Sums of squares for the gap of an AKLT chain with biaxial anisotropy

On an infinite chain with the Cartesian spin-1 states |x⟩, |y⟩, |z⟩, Ω has amplitudes ⋯A(s₁)A(s₂)⋯, where
A(x) = [[0,1], [1,0]]
A(y) = [[0,3], [−3,0]]
A(z) = [[6,0], [0,−6]]
In H = Σhᵢ, each h projects 2 adjacent sites on the kernel of their density matrix in Ω. Bound the bulk gap Δ.

All bounds are rounded outwards (lower ones down, upper ones up). The percentage width comes from the printed bounds, as does the factor after “at least”, which is rounded down.

The entries of A(s₁)A(s₂) give the 2-site states that occur in Ω:
(1,1): |xx⟩ − 3|xy⟩ + 3|yx⟩ − 9|yy⟩ + 36|zz⟩
(1,2): −6|xz⟩ − 18|yz⟩ + 6|zx⟩ + 18|zy⟩
(2,1): 6|xz⟩ − 18|yz⟩ − 6|zx⟩ + 18|zy⟩
(2,2): |xx⟩ + 3|xy⟩ − 3|yx⟩ − 9|yy⟩ + 36|zz⟩
They span 4 of 9 dimensions. Products of length 2 span all 2×2 matrices and 3 sites have exactly 4 zero-energy states. So on any longer stretch those differ only by their end indices, and Ω is the infinite chain's only one. The range of h, split into the parts P that it does not mix, is the orthogonal complement, spanned by these vectors:
P₁: 4|yy⟩ + |zz⟩; 9|xx⟩ + |yy⟩
P₂: |xy⟩ + |yx⟩
P₃: |xz⟩ + |zx⟩
P₄: |yz⟩ + |zy⟩

The transfer map E(X) = ΣA(s)XA(s)ᵀ is [[36,10], [10,36]] on X₁₁,X₂₂ and [[−36,−8], [−8,−36]] on X₁₂,X₂₁. From (x + 44)(x + 28)(x − 26)(x − 46) = 0 its top eigenvalue is λ = 46, with left eigenvector L = diag(1, 1) and right R = diag(1, 1). The next in modulus is −44, so the correlation length is 22.5.

One site has density matrix [[1,0,0], [0,9,0], [0,0,36]]/46. A single mode Σₓe^(ikx)(Oₓ − ⟨O⟩)Ω is orthogonal to Ω, so Δ is at most its energy f/S, where f and S are the Fourier sums over all x of ⟨O₀†HOₓ⟩ and of the connected Cₓ = ⟨O₀†Oₓ⟩. Cₓ and S come from unrounded values. Leaving out each O that repeats a bound:
O | ⟨O⟩ | C₀, C₁, C₂ | f | k | S | Δ ≤
|x⟩⟨x| | 1/46 | 45/2116, 0, 0 | 0.02221 − 0.02032 cos k | 0 | 45/2116 | 0.0889
|x⟩⟨y| | 0 | 9/46, −9/2116, −0.00240 | 145719/728962 − (44955/364481) cos k | 0 | 81/460 | 10/23
|x⟩⟨z| | 0 | 18/23, −9/529, 0.0104 | 0.7996 + 0.4254 cos k | π | 20/23 | 0.431
|y⟩⟨y| | 9/46 | 333/2116, 0, 0 | 0.2294 − 0.08531 cos k | 0 | 333/2116 | 0.916
|y⟩⟨z| | 0 | 18/23, −81/529, 0.146 | 0.918 + 0.307 cos k | π | 180/23 | 0.0781
|z⟩⟨x| | 0 | 1/46, −9/529, 0.0104 | 0.00675 − (4/689) cos k | π | 5/46 | 0.116
|z⟩⟨y| | 0 | 9/46, −81/529, 0.146 | 0.060756 + 0.015803 cos k | π | 333/46 | 0.00621
|z⟩⟨z| | 18/23 | 90/529, 0, 0 | 0.243 − 0.0972 cos k | 0 | 90/529 | 0.857
Optimizing a plane wave of one tensor B that replaces the A's on 1, 2, 3, 4, 5 sites (8, 24, 72, 216, 648 parameters, 4 s) gives Δ ≤ 0.000988, 0.000988, 0.000988, 0.000988, 0.000988 at k = π.

Lower bounds. Let εₘ be the least nonzero level of m consecutive terms with open ends. Terms more than 1 apart commute, so their products are ≥ 0, and ‖h‖ ≤ 1. Squaring the block and adding its translates, as Knabe did, then gives Δ ≥ (mεₘ − 1)/(m − 1), which no length below makes positive. More flexibly, a semidefinite program makes Σᵢⱼhᵢhⱼ/(m − |i − j|) − γΣhᵢ/m + Y⊗1 − 1⊗Y ≥ 0 on the block, where Y acts on the excited states of m − 1 terms, within each class of strings that they connect. Over all translates Y cancels and only distant products are missing, so H² ≥ γH and Δ ≥ γ.
m | largest matrix | εₘ ≥ | unknowns in Y | γ | seconds
2 | 7 | 1/2 | 6 | none | 0.02
3 | 21 | 0.2932 | 78 | 0.000504 | 0.05
4 | 61 | 0.1915 | 780 | 0.000726 | 0.8
5 | 183 | 0.1347 | 7260 | 0.000839 | 69

What mattered at m = 4. Each version of that inequality is limited by a worst block state (uncertified), whose products at distance 0, 1, … add up to about the best γ, in units of its energy. With Y = 0 it has 14, 36, 36, 14% of its energy on successive terms, whereas Y forces equal shares.
version | % of its energy in the leading parts of h | products by distance | γ
Y = 0 | P₃: 72, P₂: 28, the rest: <1 | 1.000, −1.078, ≈0, ≈0 | none
no products beyond distance 1 | P₃: 72, P₂: 28, the rest: <1 | 1.0000, −0.9993 | 0.000726
full | P₃: 72, P₂: 28, the rest: <1 | 1.0000, −0.9993, ≈0, ≈0 | 0.000726
The best trial state puts 4, 19, 77, ≈0% of its energy in P₁, P₂, P₃, P₄.

So 0.000839 ≤ Δ ≤ 0.000988, a width of 15% of the upper bound. The level ε₅ exceeds Δ by a factor of at least 136. A ring of 9 sites has gap 0.0613 (uncertified), but these bounds are for the infinite chain.